Laser alignment of thiophene-3-thiol at 10 GW/cm²

Treat thiophene-3-thiol (SMILES Sc1ccsc1), with the dihedral C(also bonded to H and S)–C–S–H near 0°, as a rigid rotor with polarizabilities 17.42, 12.68 and 8.48 Å³ along its principal axes of inertia a, b and c (B3LYP/def2-SVPD), in a linearly polarized, nonresonant laser. With no angular momentum about the polarization, a state is a function of the polarization's direction n = (x, y, z) in that frame. In GHz, with L = −i n×∇ on the unit sphere, rounded rotational constants, a coupling of 0.3163 per Å³·GW/cm² and an isotropic shift dropped,

H = 6.98 L_x² + 1.48 L_y² + 1.22 L_z² − 28.3x² − 13.3y².

Ignoring nuclear spin, bound the ground level E, the distance δ to the lowest level that is odd under n → −n, and the alignment ⟨x²⟩. All claims are about this model, not about experiment.

Bounds, including derived ones, are rounded outwards (lower ones down, upper ones up). Percentages come from the printed numbers.

Write X = x², Y = y² and Z = z², so that X + Y + Z = 1. Since ‖(iL_x − w·yz)ψ‖² ≥ 0, L_x² ≥ w(Z − Y) − w²YZ for any real w, and cyclically for the other axes. The choices w = (−0.46, 3.59, −3.13) give

6.98 L_x² ≥ −3.2108(Z − Y) − 1.476968YZ,
1.48 L_y² ≥ 5.3132(X − Z) − 19.074388ZX,
1.22 L_z² ≥ −3.8186(Y − X) − 11.952218XY,

so H ≥ U ≈ −19.168X − 13.908Y − 8.524Z − 1.477YZ − 19.074ZX − 11.952XY. A quadratic on a triangle is lowest at a corner, or at a stationary point of an edge or of the inside. The corners give −19.168, −13.908 and −8.524, and the stationary points −20.100 at (0.779, 0, 0.221), −20.105 at (0.72, 0.28, 0) and −20.113 at (0.743, 0.159, 0.098). Hence E ≥ −20.12, where the potential alone gives −28.3.

The table shows what each square is worth, with the other w's optimized again. If the w's add to zero, U is the local energy of the exponential of a quadratic form, as in Barta's method. Slack is the distance to the best upper bound below, −19.08252997, relative to the zero-point energy 9.22.

choice | bound | slack
all three free | −20.12 | 11%
sum zero: (−0.46, 3.6, −3.14) | −20.12 | 11%
without 6.98 L_x² | −20.24 | 13%
without 1.48 L_y² | −22.84 | 41%
without 1.22 L_z² | −21.98 | 31%

Here the third free parameter gains almost nothing over Barta's form.

From above, |x|³ has ⟨x²⟩ = 7/9 and energy 2.7·9/5 − 28.3·7/9 − 13.3/9, so E ≤ −18.62, too high by 5.0% of the zero-point energy. To converge, keep the spherical harmonics of one parity up to degree J (Ritz's upper bound), and among the rest replace the potential by −28.3. That lowers H and leaves only degree J + 2 coupled, while higher degrees lie above 1.22(J + 4)(J + 5) − 28.3.

J (even, odd) | E | odd level | δ | time
0, 1 | [−25, −13] | [−20.8, −16.9] | [−8, 9] | 10 ms
2, 3 | [−19.34, −18.66] | [−18.94, −18.82] | [−0.28, 0.52] | 10 ms
4, 5 | [−19.0844, −19.0745] | [−18.90358, −18.90269] | [0.170, 0.182] | 10 ms
6, 7 | [−19.082536, −19.082485] | [−18.9034527, −18.9034497] | [0.179032, 0.179087] | 20 ms
8, 9 | [−19.08253009, −19.08252997] | [−18.903452340, −18.903452334] | [0.179077, 0.179078] | 30 ms

This passes the three squares at J = 2. Without the laser δ would be 2.7, so it is now 0.066 of that. E is concave in the coefficient 28.3 of −x², with slope −⟨x²⟩. It is at least −18.86347 at 28 and −19.30232 at 28.6, and at most −19.08252 midway. So (−18.86347 + 19.08252)/0.3 ≤ ⟨x²⟩ ≤ (−19.08252 + 19.30232)/0.3, and the a axis of thiophene-3-thiol has 0.7301 ≤ ⟨x²⟩ ≤ 0.7327. The last Ritz state has means (0.731, 0.142, 0.126) for (X, Y, Z), uncertified.

Gaps and ratios use the printed bounds unless stated. Intermediate decimals and uncertified values are each rounded from full precision.